Band bottom of a tetragonal array of quantum dots with space group P4/nmm

A particle in the infinite continuum has H = −∇²/(4π²) + V. The cell is spanned by perpendicular vectors of lengths 1, 1 and 1.25. With centres in fractional coordinates, V = −2.5 in balls of radius 0.26 centred at (1/4, 1/4, 0.05) and (3/4, 3/4, 0.95); and V = 0 elsewhere. Bound its least energy E₀.

Bounds are rounded outwards (lower ones down, upper ones up), and each term in a sum's upper bound is rounded up. Percentage widths come from the printed numbers.

The balls fill f = 2×(4π/3)×0.26³/1.25 ≈ 0.117795 of the cell. So ⟨V⟩ ≈ −0.29449, its variance is σ² ≈ 0.6495, and −2.5 ≤ E₀ ≤ −0.294. Wave vectors are listed in the reciprocal basis, so exp(2πi G·r) is periodic for integers G = (h, j, l), and |G|² = h² + j² + 0.64l². The ground state is periodic, and every wave but the constant has kinetic energy t = |G|² ≥ 0.64. Temple's bound fails, since 0.64 − 2.5 doesn't exceed ⟨V⟩. Capping all those t at 0.64 lowers H to 0.64 + V minus 0.64 times the projector on the constant. So E is a lower bound if 0.64 + V − E is positive, with harmonic mean at least 0.64. At E = −1.957 that mean is 1/(0.117795/0.097 + 0.882205/2.597) ≈ 0.6435.

The Fourier coefficients are V(G) = V f F S, where F = 3(sin x − x cos x)/x³ at x = 2π|G| × radius, and S is the mean of exp(−2πi G·r) over the centres. Let w sum |V(G)|² over a set of equivalent G, so that by Parseval the w total σ². Among the first shells, it vanishes for (1, 0, 0). Off the constant, H ≥ t − 2.5, so by the Schur complement any E below −1.86 with Σ w/(t − 2.5 − E) ≤ ⟨V⟩ − E is a lower bound. Try E = −1.939, with F and w calculated from unrounded values:

G | count | t | x | F | S | w | w/(t − 0.561) ≤
(0, 0, 1) | 2 | 0.64 | 1.31 | 0.839 | 0.951 | 0.11051 | 1.3989
(1, 0, 1) | 8 | 1.64 | 2.09 | 0.625 | −0.309 | 0.02592 | 0.0241
(1, 1, 0) | 4 | 2 | 2.31 | 0.559 | −1 | 0.108214 | 0.0753
(0, 0, 2) | 2 | 2.56 | 2.61 | 0.464 | 0.809 | 0.02444 | 0.0123
(1, 1, 1) | 8 | 2.64 | 2.65 | 0.451 | −0.951 | 0.12784 | 0.0615
(1, 0, 2) | 8 | 3.56 | 3.08 | 0.321 | −0.588 | 0.02474 | 0.0083
(2, 0, 0) | 4 | 4 | 3.27 | 0.268 | −1 | 0.02492 | 0.0073

The remaining 0.2029, or 31% of σ², has t ≥ 4.56 and adds at most 0.0508. The total, 1.6385, is under ⟨V⟩ − E ≥ 1.6445, so E₀ ≥ −1.939, which beats −1.957.

In real space, cut out a ball of radius 0.359 around each dot, with a free (Neumann) wall, which can only lower the energy. These don't overlap, and H ≥ 0 between them. At E = −1.245 the radial solution sin(qr)/r has q ≈ 7.039, no node, and u′/u ≈ −5.71 at r = 0.26. The outer solution, with decay rate 7.011 and no slope at the wall, has the lower value −5.72 there. Joined, they make a positive u with Hu ≥ Eu, so E₀ ≥ −1.245, which is better than −1.939.

Now keep all waves below t = Λ, and write [g] for a function's matrix in them. Schur's bound subtracts ([V²] − [V]²)/(Λ − 2.5 − E) from [V]. Capping the kinetic energy at Λ replaces [V] by [1/(Λ + V − E)]⁻¹ − Λ + E, since a positive g is at least [1/g]⁻¹. Either way, E is a lower bound if t plus that matrix has no eigenvalue below E.

waves | Λ | Ritz (upper) | Schur | capped | width/(⟨V⟩ − E₀) | time
1 | 0.640 | −0.29 | −2.21 | −1.96 | 274% | 5 ms
19 | 2.56 | −0.58 | −1.44 | −1.13 | 90% | 6 ms
41 | 4.56 | −0.82 | −1.07 | −0.99 | 28% | 8 ms
139 | 9.64 | −0.895 | −0.937 | −0.932 | 6.1% | 28 ms
399 | 18.2 | −0.902 | −0.918 | −0.916 | 2.3% | 0.2 s
1011 | 33.4 | −0.9048 | −0.9107 | −0.9104 | 0.92% | 2.5 s

So −0.9104 ≤ E₀ ≤ −0.9048. The table's percentages take ⟨V⟩ − E₀ as 0.61031. From 139 waves on, the width falls about as Λ^−1.5. The Ritz state has kinetic energy 0.69, and 64% of its weight in the balls, which fill 12%.

Second-order perturbation theory has Σw/t ≈ 0.17267 + 0.01580 + 0.05411 + 0.00955 + 0.04842 + 0.00695 + 0.00623, plus at most 0.0445. Its energy, in [−0.653, −0.608], is provably too high.

At other strengths:

V scaled by | ⟨V⟩ | capped, one wave | E₀ from 399 waves
−1 | 0.294 | 0.061 | [0.1305, 0.1323]
0.25 | −0.074 | −0.210 | [−0.0998, −0.0993]
1 | −0.294 | −1.957 | [−0.916, −0.902]
4 | −1.178 | −9.440 | [−7.52, −7.40]